Eight strictly correlated electrons in a dome-shaped dot

In the continuous plane, eight electrons have a density ρ ∝ (1 − r²/4)² for r < 2. Pairs at distance d repel with w = 1/d. V is the least mean repulsion of any plan, a joint distribution of the 8 positions with density ρ.

Bounds on V are rounded outwards (lower ones down, upper ones up), and percentages come from the printed numbers unless stated otherwise.

A first bound uses only ∫r²ρ = 8·1 = 8. As Σ_{i<j} d² = 8Σ|r_i|² − |Σr_i|², the mean d² of the 28 pairs is at most (2/7)·8 ≈ 2.29, and since w is falling and convex in d², V is at least 28 times w at that d²: V ≥ 18.5.

Upper bounds. The mean number N(r) within r is 1, 2, … at r = 0.417, 0.605, 0.762, 0.908, 1.06, 1.22, 1.41. Cut ρ into 1600 thin annuli of equal weight, deal them into 200 equally likely configurations, optimize each one's angles and rotate it at random. Placing electrons at N(r) = t, 1 + t, 2 + t, … for 0 < t < 1 gives V ≤ 22.8573, the zigzag t, 2 − t, 2 + t, 4 − t, 4 + t, … gives 22.7548, and annealing the deal gives 22.7293 (5 s).

Lower bounds. Suppose w ≥ g = u(r) + u(r′) + Σ_{l≤L} K_l(r, r′) cos lθ at all radii and mutual angles θ, where each kernel K_l is positive semidefinite. Summed over all pairs and self-pairs, its term is a sum of squared multipole moments, which average at least those of ρ (zero for l > 0). So V ≥ 7∫ρu + ½∬ρρK₀ − ½Σ∫ρK_l(r, r). A semidefinite program finds g in 18 radial splines, and interval arithmetic checks it everywhere, lowering it slightly where needed. Gaps to the best plan are relative to its repulsion:
L | unknowns | V ≥ | gap | time | g at r = r′ = 0.91
0 | 171 | 16.9036 | 26% | 5 s | 0.549
1 | 342 | 21.0587 | 7.3% | 7 s | 0.771 + 0.310 cos θ
2 | 513 | 22.2981 | 1.9% | 7 s | 0.894 + 0.478 cos θ + 0.133 cos 2θ
3 | 684 | 22.6478 | 0.36% | 9 s | 0.968 + 0.586 cos θ + 0.212 cos 2θ + 0.058 cos 3θ
4 | 855 | 22.7055 | 0.10% | 10 s | 1.006 + 0.645 cos θ + 0.258 cos 2θ + 0.090 cos 3θ + 0.020 cos 4θ
6 | 1197 | 22.7065 | 0.10% | 12 s | 1.006 + 0.646 cos θ + 0.259 cos 2θ + 0.091 cos 3θ + 0.020 cos 4θ
Terms of g under 0.0005 in size are left out.

So 22.7065 ≤ V ≤ 22.7293. What follows is uncertified. In the best plan, multipole fluctuations account for 11% of the unrounded gap (l = 0), 18% (l = 1), 6% (l = 2), 5% (l = 3) and 3% (l = 4). The rest is any other l, w − g on the plan's pairs, and discretization.

The bound's derivative approximates the Kantorovich potential v = δV/δρ; a trap −v would balance the repulsion. The last three columns are averages over the best plan, for an electron at r and for the count within r:
r | N(r) | ρ | v − v(1.7) | r² × outward force | distance to nearest neighbour | count's variance
0.18 | 0.19 | 1.9 | 4.41 | 0.04 | 0.75 | 0.16
0.32 | 0.60 | 1.8 | 4.20 | 0.19 | 0.79 | 0.24
0.49 | 1.36 | 1.7 | 3.82 | 0.65 | 0.80 | 0.23
0.62 | 2.09 | 1.6 | 3.44 | 1.28 | 0.78 | 0.19
0.74 | 2.86 | 1.4 | 3.02 | 1.96 | 0.79 | 0.42
0.85 | 3.60 | 1.3 | 2.62 | 2.68 | 0.82 | 0.62
0.96 | 4.35 | 1.1 | 2.22 | 3.45 | 0.84 | 0.52
1.1 | 5.29 | 0.93 | 1.71 | 4.29 | 0.89 | 1.16
1.2 | 5.90 | 0.78 | 1.37 | 4.74 | 0.93 | 0.70
1.3 | 6.46 | 0.64 | 1.05 | 5.13 | 0.97 | 0.31
1.5 | 7.33 | 0.37 | 0.480 | 5.75 | 1.1 | 0.39
1.7 | 7.83 | 0.15 | 0 | 6.45 | 1.2 | 0.14

How closely the rounded series for g follow w at r = r′ = 0.91 (rounded and not yet lowered, they can slightly exceed it):
θ | w | L = 1 | L = 2 | L = 4 | L = 6
15° | 4.210 | 1.070 | 1.471 | 1.926 | 1.929
30° | 2.123 | 1.039 | 1.374 | 1.684 | 1.685
45° | 1.436 | 0.990 | 1.232 | 1.378 | 1.378
60° | 1.099 | 0.926 | 1.067 | 1.100 | 1.099
75° | 0.903 | 0.851 | 0.903 | 0.896 | 0.895
90° | 0.777 | 0.771 | 0.761 | 0.768 | 0.767
105° | 0.693 | 0.691 | 0.655 | 0.689 | 0.689
120° | 0.634 | 0.616 | 0.589 | 0.635 | 0.635
150° | 0.569 | 0.503 | 0.547 | 0.566 | 0.566
180° | 0.549 | 0.461 | 0.549 | 0.549 | 0.548

Each program's dual is a relaxed pair distribution. In any plan 8 + 2⟨Σ_{i<j} cos lθ⟩ is a mean square, but these distributions need to keep it nonnegative only for l ≤ L:
l | L = 1 | L = 2 | L = 4 | L = 6 | plan
1 | 0.4 | 0.1 | 0.03 | 0.04 | 0.03
2 | −42 | 1.8 | 1.6 | 1.6 | 1.9
3 | 29 | −30 | 2.4 | 2.5 | 1.1
4 | 45 | 33 | 0.4 | 0.4 | 1.3
5 | −20 | 9 | 5 | 7 | 3
6 | −14 | 30 | 25 | 25 | 23

Some of the plan's configurations, as radii and angles from the outermost, with their repulsion before rounding:
1.8 at 0°, 1.0 at 175°, 0.94 at 291°, 0.93 at 117°, 0.90 at 234°, 0.88 at 59°, 0.59 at 352°, 0.13 at 173°: repulsion 23.3
1.6 at 0°, 1.5 at 80°, 1.1 at 250°, 1.0 at 184°, 0.78 at 314°, 0.69 at 123°, 0.57 at 35°, 0.23 at 228°: repulsion 22.5
1.6 at 0°, 1.4 at 77°, 1.2 at 247°, 1.0 at 179°, 0.80 at 309°, 0.64 at 121°, 0.53 at 29°, 0.29 at 230°: repulsion 22.5
1.4 at 0°, 1.3 at 74°, 1.2 at 248°, 1.1 at 179°, 0.77 at 307°, 0.66 at 123°, 0.47 at 30°, 0.35 at 224°: repulsion 22.7
1.4 at 0°, 1.3 at 115°, 1.2 at 288°, 1.1 at 185°, 0.80 at 56°, 0.62 at 238°, 0.43 at 336°, 0.40 at 136°: repulsion 22.7